A one-dimensional mixture of five Bose gases with contact repulsion

Spinless particles fill an infinite line, with ħ = 1, total density 1 and pair potentials λc δ(x − x′). We bound the ground-state energy per particle, E, at λ = 0.02, 0.1, 0.5 and 2.

Species | Density | Mass | c with A | c with B | c with C | c with D | c with E
A (boson) | 0.1 | 1 | 3 | 3 | 1 | 1 | 0
B (boson) | 0.2 | 0.5 | 3 | 5 | 3 | 4 | 1
C (boson) | 0.3 | 2 | 1 | 3 | 4 | 5 | 0
D (boson) | 0.1 | 1 | 1 | 4 | 5 | 8 | 1
E (boson) | 0.3 | 0.5 | 0 | 1 | 0 | 1 | 2

Bounds on E and e(γ) are rounded outwards (lower ones down, upper ones up). Gaps come from the printed numbers.

A Lieb–Liniger gas of density n, inverse mass μ and coupling g has the energy density μn³e(γ)/2, with γ = g/(μn). Here e rises from γ at weak coupling to π²/3, and is enclosed from its integral equation, at the unrounded γ. The lowest state of any symmetry is bosonic, so this is a lower bound for any set of species that share μ and g. Split H into such pieces, where the μ's of those that hold a species add to at most its 1/mass, and the g's of those that hold a pair to at most its λc. The pieces' energies add to a lower bound.

λ | Piece | n | μ | g | γ | e(γ) ≥ | Energy
0.02 | ABCD | 0.7 | 0.16 | 0.02 | 0.179 | 0.1486 | 0.004078
0.02 | BCD | 0.6 | 0.26 | 0.04 | 0.256 | 0.2055 | 0.005770
0.02 | BDE | 0.6 | 0.39 | 0.02 | 0.0855 | 0.07533 | 0.003173
0.02 | AB | 0.3 | 0.66 | 0.02 | 0.101 | 0.08804 | 0.000784
0.02 | CD | 0.4 | 0.08 | 0.02 | 0.625 | 0.4402 | 0.001127
0.02 | A | 0.1 | 0.18 | 0.02 | 1.11 | 0.6923 | 0.000062
0.02 | D | 0.1 | 0.11 | 0.06 | 5.45 | 1.840 | 0.000101
0.02 | E | 0.3 | 1.61 | 0.02 | 0.0414 | 0.03794 | 0.000825
So E ≥ 0.01592. Unused coupling: AB 0.02, CD 0.02.
0.1 | ABCD | 0.7 | 0.16 | 0.1 | 0.893 | 0.5855 | 0.01607
0.1 | BCD | 0.6 | 0.27 | 0.2 | 1.23 | 0.7489 | 0.02184
0.1 | BDE | 0.6 | 0.5 | 0.1 | 0.333 | 0.2588 | 0.01398
0.1 | AB | 0.3 | 0.72 | 0.1 | 0.463 | 0.3430 | 0.00333
0.1 | CD | 0.4 | 0.07 | 0.1 | 3.57 | 1.491 | 0.00334
0.1 | A | 0.1 | 0.12 | 0.1 | 8.33 | 2.177 | 0.00013
0.1 | E | 0.3 | 1.5 | 0.1 | 0.222 | 0.1809 | 0.00366
So E ≥ 0.0623. Unused coupling: AB 0.1, CD 0.1, DD 0.3.
0.5 | ABCD | 0.7 | 0.2 | 0.5 | 3.57 | 1.491 | 0.0511
0.5 | BCD | 0.6 | 0.296 | 1 | 5.63 | 1.866 | 0.0597
0.5 | BDE | 0.6 | 0.5 | 0.44 | 1.47 | 0.8486 | 0.0458
0.5 | AB | 0.3 | 0.796 | 0.5 | 2.09 | 1.082 | 0.0116
0.5 | BE | 0.5 | 0.204 | 0.06 | 0.588 | 0.4189 | 0.0053
0.5 | A | 0.1 | 0.004 | 0.5 | 1250 | 3.279 | 7×10⁻⁶
0.5 | C | 0.3 | 0.004 | 0.5 | 417 | 3.258 | 0.0002
0.5 | D | 0.1 | 0.004 | 2.06 | 5150 | 3.287 | 7×10⁻⁶
0.5 | E | 0.3 | 1.296 | 0.5 | 1.29 | 0.7717 | 0.0135
So E ≥ 0.187. Unused coupling: AB 0.5, BD 0.06, CD 1, DE 0.06.
2 | ABCD | 0.7 | 0.29 | 2 | 9.85 | 2.300 | 0.1144
2 | BCD | 0.6 | 0.209 | 3.7 | 29.5 | 2.887 | 0.0652
2 | BDE | 0.6 | 0.5 | 1.4 | 4.67 | 1.711 | 0.0924
2 | AB | 0.3 | 0.62 | 2.3 | 12.4 | 2.454 | 0.0205
2 | BE | 0.5 | 0.376 | 0.6 | 3.19 | 1.401 | 0.0329
2 | A | 0.1 | 0.09 | 1.7 | 189 | 3.221 | 0.0001
2 | C | 0.3 | 0.001 | 2.3 | 7670 | 3.288 | 0.00004
2 | D | 0.1 | 0.001 | 8.9 | 89000 | 3.288 | 2×10⁻⁶
2 | E | 0.3 | 1.124 | 2 | 5.93 | 1.909 | 0.0290
So E ≥ 0.354. Unused coupling: AB 1.7, BC 0.3, BD 0.9, CD 4.3, DE 0.6.

From above, a group of species shares one Lieb–Liniger wavefunction, with μ averaged over its particles and g over its pairs. Groups that overlap are independent, and add the mean field λc n n′ for each two of their species. Separate domains divide the line; n is then the density inside one, and its energy is weighted by its share.

λ | Group | Domain (share) | n | μ | g | γ | e(γ) ≤ | Energy
0.02 | AB | 1 (1) | 0.3 | 5/3 | 7/90 | 0.156 | 0.1311 | 0.002950
0.02 | CD | 1 (1) | 0.4 | 0.625 | 0.0925 | 0.370 | 0.2834 | 0.005668
0.02 | E | 1 (1) | 0.3 | 2 | 0.04 | 0.0667 | 0.05966 | 0.001611
Mean field adds 0.007800, so E ≤ 0.01803.
0.1 | A | 1 (0.54) | 5/27 | 1 | 0.3 | 1.62 | 0.9103 | 0.00156
0.1 | C | 1 (0.54) | 5/9 | 0.5 | 0.4 | 1.44 | 0.8377 | 0.01939
0.1 | E | 1 (0.54) | 5/9 | 2 | 0.2 | 0.180 | 0.1497 | 0.01386
0.1 | BD | 2 (0.46) | 15/23 | 5/3 | 22/45 | 0.450 | 0.3348 | 0.03560
Mean field adds 0.00556, so E ≤ 0.0760.
0.5 | A | 1 (0.53) | 10/53 | 1 | 1.5 | 7.95 | 2.142 | 0.0038
0.5 | C | 1 (0.53) | 30/53 | 0.5 | 2 | 7.07 | 2.050 | 0.0493
0.5 | E | 1 (0.53) | 30/53 | 2 | 1 | 0.883 | 0.5807 | 0.0558
0.5 | BD | 2 (0.47) | 30/47 | 5/3 | 22/9 | 2.30 | 1.150 | 0.1171
Mean field adds 0.0283, so E ≤ 0.255.
2 | AC | 1 (0.55) | 8/11 | 0.625 | 5.625 | 12.4 | 2.455 | 0.1623
2 | E | 1 (0.55) | 6/11 | 2 | 4 | 3.67 | 1.514 | 0.1351
2 | BD | 2 (0.45) | 2/3 | 5/3 | 88/9 | 8.80 | 2.219 | 0.2466
So E ≤ 0.544.

Method | λ = 0.02 | λ = 0.1 | λ = 0.5 | λ = 2
E ≥, pieces of one species (0.04 s per λ) | 0.00648 | 0.0232 | 0.060 | 0.100
E ≥, pieces of up to two species (0.2 s) | 0.01208 | 0.0463 | 0.135 | 0.261
E ≥, pieces of up to three species (0.2 s) | 0.01552 | 0.0603 | 0.175 | 0.333
E ≥, pieces of up to four species (0.3 s) | 0.01592 | 0.0623 | 0.187 | 0.354
E ≥, pieces of up to five species (0.2 s) | 0.01592 | 0.0623 | 0.187 | 0.354
E ≤, all independent | 0.01849 | 0.0833 | 0.361 | 1.301
E ≤, one group | 0.01903 | 0.0866 | 0.348 | 0.920
E ≤, all apart | 0.03267 | 0.1389 | 0.483 | 1.054
E ≤, best grouping | 0.01803 | 0.0760 | 0.255 | 0.544
best gap/upper bound | 12% | 18% | 27% | 35%